Testing eleven moments of four fermion modes

The c are fermion operators, and n = c†c. Does any state have these means?
  (a) ⟨n₂⟩ = 0.16, ⟨n₃⟩ = 0.8, ⟨n₄⟩ = 0.84, ⟨n₁n₂⟩ = 0, ⟨n₁n₄⟩ = 0.04, ⟨n₃n₄⟩ = 0.64, ⟨c†₂c₄⟩ = 0.1, ⟨c†₃c₄⟩ = 0.28, ⟨n₁c†₂c₄⟩ = 0, ⟨n₄c†₁c₂⟩ = 0.08, ⟨c†₁c†₃c₄c₂⟩ = 0.16
  (b) ⟨n₂⟩ = 0.6, ⟨n₃⟩ = 0.45, ⟨n₄⟩ = 0.3, ⟨n₁n₂⟩ = 0.2, ⟨n₁n₄⟩ = 0.1, ⟨n₃n₄⟩ = 0.25, ⟨c†₂c₄⟩ = −0.25, ⟨c†₃c₄⟩ = −0.15, ⟨n₁c†₂c₄⟩ = 0, ⟨n₄c†₁c₂⟩ = 0, ⟨c†₁c†₃c₄c₂⟩ = −0.15
  (c) ⟨n₂⟩ = 0.7, ⟨n₃⟩ = 0.7, ⟨n₄⟩ = 0.3, ⟨n₁n₂⟩ = 0.05, ⟨n₁n₄⟩ = 0.05, ⟨n₃n₄⟩ = 0.05, ⟨c†₂c₄⟩ = 0.2, ⟨c†₃c₄⟩ = −0.4, ⟨n₁c†₂c₄⟩ = 0.05, ⟨n₄c†₁c₂⟩ = −0.1, ⟨c†₁c†₃c₄c₂⟩ = 0.2
  (d) ⟨n₂⟩ = 0.9, ⟨n₃⟩ = 0.1, ⟨n₄⟩ = 0.9, ⟨n₁n₂⟩ = 0.05, ⟨n₁n₄⟩ = 0.05, ⟨n₃n₄⟩ = 0.05, ⟨c†₂c₄⟩ = 0.1, ⟨c†₃c₄⟩ = −0.2, ⟨n₁c†₂c₄⟩ = 0.05, ⟨n₄c†₁c₂⟩ = 0.2, ⟨c†₁c†₃c₄c₂⟩ = 0

(a) For A = x₁·c†₁c₂ + x₂·c†₁c₄ + x₃·c†₄c₃ + x₄·n₄ with real x, every state has ⟨A†A⟩ = xᵀMx ≥ 0 (the G condition). Here Mᵢⱼ is the real part of ⟨Oᵢ†Oⱼ⟩, for the operators O in A. The given means are real, so the adjoint of each operator has the same mean:
  M₁₁ = ⟨n₂⟩ − ⟨n₁n₂⟩; M₁₂ = ⟨c†₂c₄⟩ − ⟨n₁c†₂c₄⟩; M₁₃ = ⟨c†₁c†₃c₄c₂⟩; M₁₄ = ⟨n₄c†₁c₂⟩
  M₂₂ = ⟨n₄⟩ − ⟨n₁n₄⟩; M₂₃ = 0; M₂₄ = 0
  M₃₃ = ⟨n₃⟩ − ⟨n₃n₄⟩; M₃₄ = ⟨c†₃c₄⟩
  M₄₄ = ⟨n₄⟩
With the given numbers, M = [[0.16, 0.1, 0.16, 0.08], [0.1, 0.8, 0, 0], [0.16, 0, 0.16, 0.28], [0.08, 0, 0.28, 0.84]]. No principal 2 × 2 minor is negative. Completing squares,
  50xᵀMx = (5/8)(x₁ + 8x₂)² + (1/2)(4x₁ + 4x₃ + 7x₄)² + (5/14)(−4x₁ + 7x₄)² − (355/56)x₁².

The squared forms are independent, so a negative coefficient makes xᵀMx negative for some x, and no state has these means. For example, A = n₄ + 2c†₁c₂ − 3c†₄c₃ demands 4⟨n₂⟩ + 9⟨n₃⟩ + ⟨n₄⟩ − 6⟨c†₃c₄⟩ − 4⟨n₁n₂⟩ − 9⟨n₃n₄⟩ + 4⟨n₄c†₁c₂⟩ − 12⟨c†₁c†₃c₄c₂⟩ ≥ 0, but 4·0.16 + 9·0.8 + 0.84 − 6·0.28 − 9·0.64 + 4·0.08 − 12·0.16 = −0.36.

(b) With the given numbers, M = [[0.4, −0.25, −0.15, 0], [−0.25, 0.2, 0, 0], [−0.15, 0, 0.2, −0.15], [0, 0, −0.15, 0.3]]. Completing squares,
  20xᵀMx = (3/2)(−x₃ + 2x₄)² + (1/4)(−5x₁ + 4x₂)² + (1/10)(−6x₁ + 5x₃)² − (37/20)x₁².

No state has these means: A = n₄ + 2c†₁c₂ + 2c†₁c₄ + 2c†₄c₃ demands 4⟨n₂⟩ + 4⟨n₃⟩ + 5⟨n₄⟩ + 8⟨c†₂c₄⟩ + 4⟨c†₃c₄⟩ − 4⟨n₁n₂⟩ − 4⟨n₁n₄⟩ − 4⟨n₃n₄⟩ − 8⟨n₁c†₂c₄⟩ + 4⟨n₄c†₁c₂⟩ + 8⟨c†₁c†₃c₄c₂⟩ ≥ 0, but 4·0.6 + 4·0.45 + 5·0.3 + 8·(−0.25) + 4·(−0.15) − 4·0.2 − 4·0.1 − 4·0.25 + 8·(−0.15) = −0.3.

(c) With the given numbers, M = [[0.65, 0.15, 0.2, −0.1], [0.15, 0.25, 0, 0], [0.2, 0, 0.65, −0.4], [−0.1, 0, −0.4, 0.3]]. Completing squares,
  20xᵀMx = (1/5)(3x₁ + 5x₂)² + (2/3)(−x₁ − 4x₃ + 3x₄)² + (1/21)(4x₁ + 7x₃)² + (342/35)x₁².

No square has a negative coefficient, which proves nothing by itself. But the means are those of |1100⟩ − 2|1010⟩ + |1001⟩ + 3|0110⟩ − 2|0101⟩ − |0011⟩ (created in the order of the modes), of squared norm 20.

(d) With the given numbers, M = [[0.85, 0.05, 0, 0.2], [0.05, 0.85, 0, 0], [0, 0, 0.05, −0.2], [0.2, 0, −0.2, 0.9]]. Completing squares,
  20xᵀMx = (x₃ − 4x₄)² + 2(2x₁ + x₄)² + (1/9)(9x₁ + x₂)² + (152/9)x₂².

The means pass, and are those of |1100⟩ + |1001⟩ − |0110⟩ + 4|0101⟩ + |0011⟩, of squared norm 20.